An electron in a tetragonal nanocrystal with 20 facets

In nm, the crystal is cut out by x ≤ 5, x + z ≤ 6 and x + y + 2z ≤ 8, with their images under all sign changes and the exchange of x and y. Bound the lowest eigenvalue λ of the continuum −∇² with hard walls, and the confinement energy 38.1λ/m meV for an effective mass of m = 0.25 electron masses.

Bounds are rounded outwards (lower ones down, upper ones up). Gaps, percentages and energies in meV come from the printed bounds.

facet | copies | corners | area | distance from (0, 0, 0) | copies×area/distance
x = 5 | 4 | (5, −1, −1), (5, 1, −1), (5, 3, 0), (5, 1, 1), (5, −1, 1), (5, −3, 0) | 8 | 5 | 32/5
x + z = 6 | 8 | (5, −1, 1), (5, 1, 1), (4, 0, 2) | √2 | 3√2 | 8/3
x + y + 2z = 8 | 8 | (0, 0, 4), (4, 0, 2), (5, 1, 1), (5, 3, 0), (3, 5, 0), (1, 5, 1), (0, 4, 2) | 11√6 | 4√6/3 | 66

The volume is 160/3 + 16 + 704/3 = 304, and a ball of that volume has a lower level (Faber–Krahn), so λ ≥ 0.5672. A trial state that is constant on scaled copies of the surface gives λ ≤ π²Σ(area/distance)/(3×volume) ≈ π²×75.067/(3×304.00), at most 0.8124.

The section at height z or −z has the area S = 92 − 16z − 8z² for 0 ≤ z ≤ 1, 112 − 48z + 4z² for 1 ≤ z ≤ 2 and 128 − 64z + 8z² for 2 ≤ z ≤ 4. By Faber–Krahn in the plane it costs at least V = (2.4048255…)²π/S, so the lowest level of −f″ + Vf is a lower bound. With each slab's least V, integrate −f″ + Vf = 0.503f downwards from f(4) = 0:

down to z | largest S | V ≥ | −f′/f
3.75 | 0.5000 | 36.3 | 6.62
3.5 | 2.000 | 9.08 | 3.50
3.25 | 4.500 | 4.03 | 2.38
3 | 8.000 | 2.27 | 1.78
2.75 | 12.50 | 1.45 | 1.40
2.5 | 18.00 | 1.00 | 1.13
2.25 | 24.50 | 0.741 | 0.930
2 | 32.00 | 0.567 | 0.768
1.75 | 40.25 | 0.451 | 0.633
1.5 | 49.00 | 0.370 | 0.517
1.25 | 58.25 | 0.311 | 0.415
1 | 68.00 | 0.267 | 0.322
0.75 | 75.50 | 0.240 | 0.237
0.5 | 82.00 | 0.221 | 0.157
0.25 | 87.50 | 0.207 | 0.079
0 | 92.00 | 0.197 | 0.0022

With no node and f still growing at the middle, λ ≥ 0.503. Among states even under x → −x, y → −y and z → −z, Liu's Crouzeix–Raviart bound (9836 faces) puts the first two levels above 0.634 and 1.5. Given the second, Lehmann–Goerisch turns each Ritz upper bound into a lower one, here with polynomials on 80 tetrahedra:

degree | functions | lower | upper | gap/upper | time
2 | 123 | 0.6656 | 0.6756 | 1.5% | 20 ms
3 | 395 | 0.66981 | 0.67037 | 0.084% | 50 ms
4 | 914 | 0.67003 | 0.67016 | 0.019% | 0.1 s
6 | 3013 | 0.670092 | 0.670112 | 0.0030% | 0.7 s

With 0.670092 ≤ λ ≤ 0.670112, the energy is 102.122 to 102.126 meV, of which Faber–Krahn proves 85% and the slices 75%. The lowest level that is odd under x → −x lies in [1.20336, 1.20374], by the same method, so it is 81.266 to 81.328 meV higher. The lowest level that is odd under z → −z lies in [1.64077, 1.64133], by the same method, so it is 147.92 to 148.02 meV higher.